Dicke model of 2 + 4 qubits with a diamagnetic term

Qubits with Pauli matrices X, Y, Z form groups of N = 2 and 4, and Σₛ sums over group s. They couple to an untruncated mode through q = a + a† and yₛ = ΣₛXᵢ/√Nₛ. In units of a's quantum,
H = a†a + 0.125Σ₁Zᵢ + 0.5Σ₂Zᵢ + 0.25q² + 0.5qy₁ + 0.25qy₂.
Enclose the ground energy E over all spin sectors, and ⟨q²⟩.

Bounds are rounded outwards (lower ones down, upper ones up), and product states' energies are rounded up. Gaps come from the printed numbers.

With |A|² = A†A, a†a = |a − a†|²/4 + q²/4 − 1/2, so the commuting coordinates x = (q, y₁, y₂) have the potential xᵀKx/4, with K = [2, 1, 0.5; 1, 0, 0; 0.5, 0, 0]. The qubits' splittings are Δ = 0.25, 1. If each group were an oscillator (Holstein–Primakoff), the squared frequencies would be the eigenvalues of diag(1, 0.25, 1)(K + diag(0, 0.25, 1)), so z³ − 3.0625z² + 1.6875z + 0.140625 = 0 and z ≈ −0.0733, 0.832, 2.30. A negative root means that ⟨X⟩ = 0 is unstable at large N, so there is no estimate. A product state with ⟨X⟩ = 0.899, 0.178, and each mode in its best Gaussian state, gives E ≤ −2.1330. Ritz's method on 465 permutation-symmetric states about ⟨X⟩ = 0 gives E ≤ −2.2207, a gain of C ≈ 0.0877.

From below, subtract |A|²/4 for one operator A on each mode and each qubit, as if the ground state were a Gaussian in x.
For a: A = (a − a†) + 1.378q + 0.686y₁ + 0.218y₂. Its commutator leaves (1.378 − 1)/2 = 0.189.
For a qubit of group 1: A = −icY + 0.784(X − y₁/√2) + (0.233q + 0.354y₁ − 0.047y₂)/√2. Its own X has the weight 0.784 + (0.354 − 0.784)/2 = 0.569, so c = 0.25/0.569 ≈ 0.43937 makes the commutator supply 0.125Z. In the sum over the group, Σ(X − y/√N)² = N − y² and its cross terms cancel, so the group costs 2(c² + 0.784²)/4 ≤ 0.4039.
For a qubit of group 2: A = −icY + 1.015(X − y₂/√4) + (0.213q − 0.134y₁ + 0.99y₂)/√4. Its own X has the weight 1.015 + (0.99 − 1.015)/4 = 1.00875, so c = 1/1.00875 ≈ 0.99133, and the cost is 4(c² + 1.015²)/4 ≤ 2.013.
Let W's rows be the linear forms in x that end each A. What is left of K is
K + diag(0, 0.784², 1.015²) − WᵀW = [0.001458, 0.000752, −0.000323; 0.000752, 0.000788, −0.00025; −0.000323, −0.00025, 0.000392].
That is positive semidefinite, with the nonzero pivots 0.0015, 4.0e-4, 3.0e-4, so E ≥ 0.189 − 0.4039 − 2.013 = −2.2279.

With more digits, and with parts of W left out:
restriction | lower bound | gap/C | time
no x in the mode's A (adiabatic) | −2.841 | 7.1 | 40 ms
W diagonal | −2.885 | 7.6 | 20 ms
no q in the qubits' A | −2.252 | 0.36 | 10 ms
no y in the mode's A | −2.582 | 4.1 | 20 ms
no restriction | −2.2273 | 0.075 | 10 ms

Re-optimized squares give H + 0.05q² ≥ −2.1709 and H − 0.05q² ≥ −2.2921. Subtracting E ≤ −2.2207 and dividing shows 0.996 ≤ ⟨q²⟩ ≤ 1.428 in the ground state, where a's vacuum has 1.

With one thing changed, and C taken afresh in each row:
change | product state's ⟨X⟩ | its energy | oscillator estimate | E | gap/C
mode–qubit couplings × 0.25 | 0, 0 | −2.0428932 | −2.0509769 | [−2.0508496, −2.0508440] | 7.0e-4
× 0.5 | 0, 0 | −2.04289 | −2.08035 | [−2.07700, −2.07684] | 0.0047
× 0.75 | 0.563, 0.06 | −2.0474 | unstable | [−2.1298, −2.1283] | 0.019
× 1.5 | 0.986, 0.463 | −2.577 | unstable | [−2.659, −2.632] | 0.49
× 2 | 0.997, 0.731 | −3.468 | unstable | [−3.539, −3.503] | 1.0
each N × 4 | 0.899, 0.178 | −9.153 | unstable | [−9.233, −9.198] | 0.78
each N × 20 | 0.899, 0.178 | −46.595 | unstable | [−46.669, −46.634] | 0.90